Extinction rate of a population with dormancy

Each site of an infinite chain is empty (0) or holds a particle (active, A, or dormant, D). Strings of adjacent sites change as follows:
A → 0 at rate 1
A → D at rate 0.75
D → A at rate 0.5
A0 → AA and 0A → AA at rate 0.25 each
AA → AD and AA → DA at rate 0.75 each
A0 → 0A and 0A → A0 at rate 1 each
Bound the gap α above the empty state: the supremum of the rates at which the mean particle number decays exponentially from every finite start.

Bounds are rounded outwards (lower ones down, upper ones up). Percentages come from the printed bounds.

Let [w] count the occurrences of a pattern w, with * for any site, and let a prime denote the expected rate of change. Empty sites can be eliminated, as in [A0] = [A] − [AA] − [AD]. Then
[A]′ = −1.25[A] + 0.5[D] − 2[AA] − 0.25[AD] − 0.25[DA]
[D]′ = 0.75[A] − 0.5[D] + 1.5[AA]
[AA]′ = 0.5[A] − 7.5[AA] + 0.25[AD] + 0.25[DA] + 2.5[A*A] − 2[AAA] + [AAD] − 2.5[ADA] + [DAA]
[AD]′ = 1.5[AA] − 3.25[AD] + 0.5[DD] + 1.25[A*D] + 0.75[AAA] − [AAD] − 1.25[ADD] + [DAD]
[DA]′ = 1.5[AA] − 3.25[DA] + 0.5[DD] + 0.75[AAA] + 1.25[D*A] − [DAA] + [DAD] − 1.25[DDA]
[DD]′ = 0.75[AD] + 0.75[DA] − [DD] + 0.75[AAD] + 0.75[DAA]

Lower bounds. These equations need not close. It is enough to find a combination F, at least a multiple of the particle number, with F′ ≤ −γF in every finite configuration; then α ≥ γ.
- F = 11[A] + 15[D] has F′ = −2.5[A] − 2[D] + 0.5[AA] − 2.75[AD] − 2.75[DA]. On the configurations A, D, AA, AD, DA, DD, −F′/F is 0.23, 0.13, 0.20, 0.28, 0.28, 0.13. In general −F′ − 0.13F = 0.57[A] + 0.05[D] + 0.5[0A] + 2.75[AD] + 3.25[DA] ≥ 0, so α ≥ 0.13.
- F = 68[A] + 100[D] − [AA] − 8[AD] − 8[DA] − 9[DD] = 61[A] + 91[D] + 7[0A] + 8[0D] + 6[AA] + [D0] has F′ = −10.5[A] − 16[D] − 2.5[AA] + 2[AD] + 2[DA] + [DD] − 2.5[A*A] − 10[A*D] − 10[AAA] + 0.25[AAD] + 2.5[ADA] + 10[ADD] − 10[D*A] + 0.25[DAA] − 16[DAD] + 10[DDA]. On the configurations A, D, AA, AD, DA, DD, −F′/F is 0.15, 0.16, 0.17, 0.15, 0.15, 0.16. In general −F′ − 0.15F = 0.5[0D] + 3.25[AA] + 0.5[D0] + 1.35[DD] + 0.3[0A0] + 2.5[A0A] + 10[A0D] + 12.2[AAA] + 9.45[AAD] + 10[D0A] + 9.45[DAA] + 15.7[DAD] ≥ 0, so α ≥ 0.15.

Upper bounds. Ending the process once its particles span more than 2 sites only speeds the decay. The shapes A, D, AA, AD, DA, DD then have the generator G = [[−2.25,0.75,0.5,0,0,0], [0.5,−0.5,0,0,0,0], [2,0,−7.5,1.5,1.5,0], [0,1,0.5,−3.5,0,0.75], [0,1,0.5,0,−3.5,0.75], [0,0,0,0.5,0.5,−1]]. The vector f = (43, 92, 32, 49, 49, 67) has −Gf = (11.75, 24.5, 7, 13.25, 13.25, 18) ≤ 0.274f, so α ≤ 0.274. Widths 1, 2, 3, 5, 7 with f optimized give 0.307, 0.267, 0.230, 0.190, 0.1737 (the last in 2 s).

An F with F′ ≥ −γF likewise gives α ≤ γ. Linear programs over the patterns up to each length, verified in integers, give:
length | α ≥ | α ≤ | seconds
1 | 0.138 | 0.250 | 0.2
2 | 0.159 | 0.206 | 0.2
3 | 0.1622 | 0.184 | 0.2
4 | 0.1633 | 0.175 | 0.7
5 | 0.1636 | 0.1701 | 8

So 0.1636 ≤ α ≤ 0.1701, a width of 3.8% of the upper bound. Counts of single sites reach 81% of the upper bound.